What does it cost to align the spins of Ta⁴⁶⁺?

Ta⁴⁶⁺ (cobalt-like tantalum) has 27 electrons and a fixed nucleus, with H = Σᵢ(−½∇ᵢ² − 73/rᵢ) + W (continuum, nonrelativistic, atomic units), where W sums 1/rᵢⱼ over 351 pairs. Bound the lowest energy E(S) at total spin S = 1/2, 5/2, 9/2, 13/2, 17/2, 21/2, 25/2 and 27/2, and compare it with the ground state's, E₀.

Bounds, including those on the percentage cost of full polarization, are rounded outwards (lower ones down, upper ones up). Gaps and percentages come from the printed numbers.

The Hartree–Fock determinant [Ar] 3d⁹ ²D gives E₀ ≤ −13279. A multiplet of spin S or more has a component with 27/2 + S electrons up and 27/2 − S down, which fill levels separately. Without W, shell n holds n² of each at −2664.5/n²:

S | up, by shell | down, by shell | Σ 1/(2n²) | E(S) ≥
1/2 | 1 + 4 + 9 | 1 + 4 + 8 | 53/18 | −15691
5/2 | 1 + 4 + 9 + 2 | 1 + 4 + 6 | 139/48 | −15432
9/2 | 1 + 4 + 9 + 4 | 1 + 4 + 4 | 205/72 | −15173
13/2 | 1 + 4 + 9 + 6 | 1 + 4 + 2 | 403/144 | −14914
17/2 | 1 + 4 + 9 + 8 | 1 + 4 | 11/4 | −14655
21/2 | 1 + 4 + 9 + 10 | 1 + 2 | 41/16 | −13656
25/2 | 1 + 4 + 9 + 12 | 1 | 19/8 | −12657
27/2 | 1 + 4 + 9 + 13 | 0 | 61/32 | −10159

This already excludes S ≥ 25/2 for the ground state. Smearing the 27 electrons to Gaussians of width s lowers their repulsion, and their difference from a screening charge (charges q shaped like exp(−r²/a²)) has a positive Coulomb energy. Dropping that square gives Onsager's inequality W ≥ Σᵢu(rᵢ) − D, with u(r) = maxₛ[Σq erf(r/√(a² + s²))/r − 1/(√(2π)s)] and D = ΣΣqq′/√(π(a² + a′²)). That leaves independent electrons, whose lowest levels we add up. In −½∇² − 73/r + u with no condition on the spin, (q, a) = (1.9, 0.021), (6.7, 0.064), (18.1, 0.17) gives D ≤ 2310.33 and, per electron, the lower bounds 1s² −2393.01, 2s² −470.37, 2p⁶ −456.54, 3s² −170.58, 3p⁶ −164.17, 3d⁹ −152.21, so E₀ ≥ −11162.07 − 2310.33 ≥ −13473.

Refitting the screening for each S, and taking a determinant of that spin, brackets each excitation energy:

S | determinant | E(S) ≤ | E(S) ≥ | E(S) − E₀
1/2 | [Ar] 3d⁹ | −13279 | −13473 | 0 to 194
5/2 | [Ar] 3d⁷ 4s 4p | −13149 | −13336 | 0 to 324
9/2 | [Ar] 3d⁵ 4s 4p³ | −13012 | −13192 | 87 to 461
13/2 | [Ne] 3s² 3p⁴ 3d⁵ 4s 4p³ 4d² | −12841 | −13012 | 267 to 632
17/2 | [Ne] 3s 3p³ 3d⁵ 4s 4p³ 4d⁴ | −12662 | −12824 | 455 to 811
21/2 | 1s² 2s² 2p⁴ 3s 3p³ 3d⁵ 4s 4p³ 4d⁵ 4f | −11882 | −12022 | 1257 to 1591
25/2 | 1s² 2s 2p³ 3s 3p³ 3d⁵ 4s 4p³ 4d⁵ 4f³ | −11064 | −11180 | 2099 to 2409
27/2 | 1s 2s 2p³ 3s 3p³ 3d⁵ 4s 4p³ 4d⁵ 4f⁴ | −8700 | −8790 | 4489 to 4773

Here are the certificates for four of these rows. For S = 5/2, (q, a) = (1.7, 0.02), (5.9, 0.057), (14, 0.15), (5.4, 0.3) and D ≤ 2213.52 (the unrounded sum of self-energies near 57.6, 244, 521, 38.8 and cross terms near 187, 177, 34.5, 581, 118, 254). For S = 9/2, (q, a) = (1.7, 0.02), (6, 0.057), (12.5, 0.15), (6.8, 0.33) and D ≤ 2098.98 (the unrounded sum of self-energies near 57.6, 252, 416, 55.9 and cross terms near 191, 158, 39.5, 527, 137, 265). For S = 21/2, (q, a) = (1.6, 0.02), (4.2, 0.056), (8.7, 0.13), (12.4, 0.33) and D ≤ 1719.61 (the unrounded sum of self-energies near 51.1, 126, 232, 186 and cross terms near 128, 119, 67.7, 291, 176, 343). For S = 27/2, (q, a) = (2.2, 0.036), (8, 0.11), (16.7, 0.3) and D ≤ 1437.20 (the unrounded sum of self-energies near 53.6, 232, 371 and cross terms near 172, 137, 472). Lower bounds on the filled levels:

subshell | S = 5/2 | S = 9/2 | S = 21/2 | S = 27/2
1s | 1↑ 1↓ −2396.53 | 1↑ 1↓ −2402.89 | 1↑ 1↓ −2437.40 | 1↑ −2486.83
2s | 1↑ 1↓ −475.11 | 1↑ 1↓ −480.84 | 1↑ 1↓ −502.17 | 1↑ −522.51
2p | 3↑ 3↓ −461.22 | 3↑ 3↓ −467.15 | 3↑ 1↓ −490.90 | 3↑ −515.20
3s | 1↑ 1↓ −173.30 | 1↑ 1↓ −176.51 | 1↑ −186.12 | 1↑ −192.38
3p | 3↑ 3↓ −167.07 | 3↑ 3↓ −170.49 | 3↑ −180.97 | 3↑ −188.25
3d | 5↑ 2↓ −155.73 | 5↑ −159.72 | 5↑ −171.80 | 5↑ −180.11
4s | 1↑ −87.66 | 1↑ −88.87 | 1↑ −92.42 | 1↑ −94.27
4p | 1↑ −84.89 | 3↑ −86.16 | 3↑ −89.97 | 3↑ −92.09
4d | empty | empty | 5↑ −85.70 | 5↑ −87.93
4f | empty | empty | 1↑ −80.65 | 4↑ −82.39

So E(5/2) ≥ −11122.28 − 2213.52 ≥ −13336, E(9/2) ≥ −11092.27 − 2098.98 ≥ −13192, E(21/2) ≥ −10302.25 − 1719.61 ≥ −12022 and E(27/2) ≥ −7352.37 − 1437.20 ≥ −8790. As −13192 > −13279, every ground state of Ta⁴⁶⁺ has S ≤ 7/2. S = 5/2 is not excluded: its determinant is 130 above the best one, but its gap is 187. Between neighbouring rows the bounds prove E(13/2) < E(17/2), E(17/2) < E(21/2), E(21/2) < E(25/2) and E(25/2) < E(27/2).

Each gap, split by evaluating the steps in the determinant, against its exchange energy X (uncertified):

S | gap | smearing loss | dropped square | the rest | X | gap/X
1/2 | 194 | 87 | 105 | 2 | 211 | 0.92
5/2 | 187 | 83 | 102 | 2 | 204 | 0.92
9/2 | 180 | 79 | 98 | 3 | 200 | 0.90
13/2 | 171 | 75 | 95 | 1 | 197 | 0.87
17/2 | 162 | 71 | 89 | 2 | 197 | 0.82
21/2 | 140 | 61 | 77 | 2 | 185 | 0.76
25/2 | 116 | 49 | 66 | 1 | 180 | 0.64
27/2 | 90 | 33 | 55 | 2 | 164 | 0.55

From S = 1/2 to 27/2 the antiparallel pairs, which no Fermi hole keeps apart, go from 182 to 0, and the smearing loss from 41% to 20% of X. Full polarization costs between 33.8% and 35.5% of the total binding energy.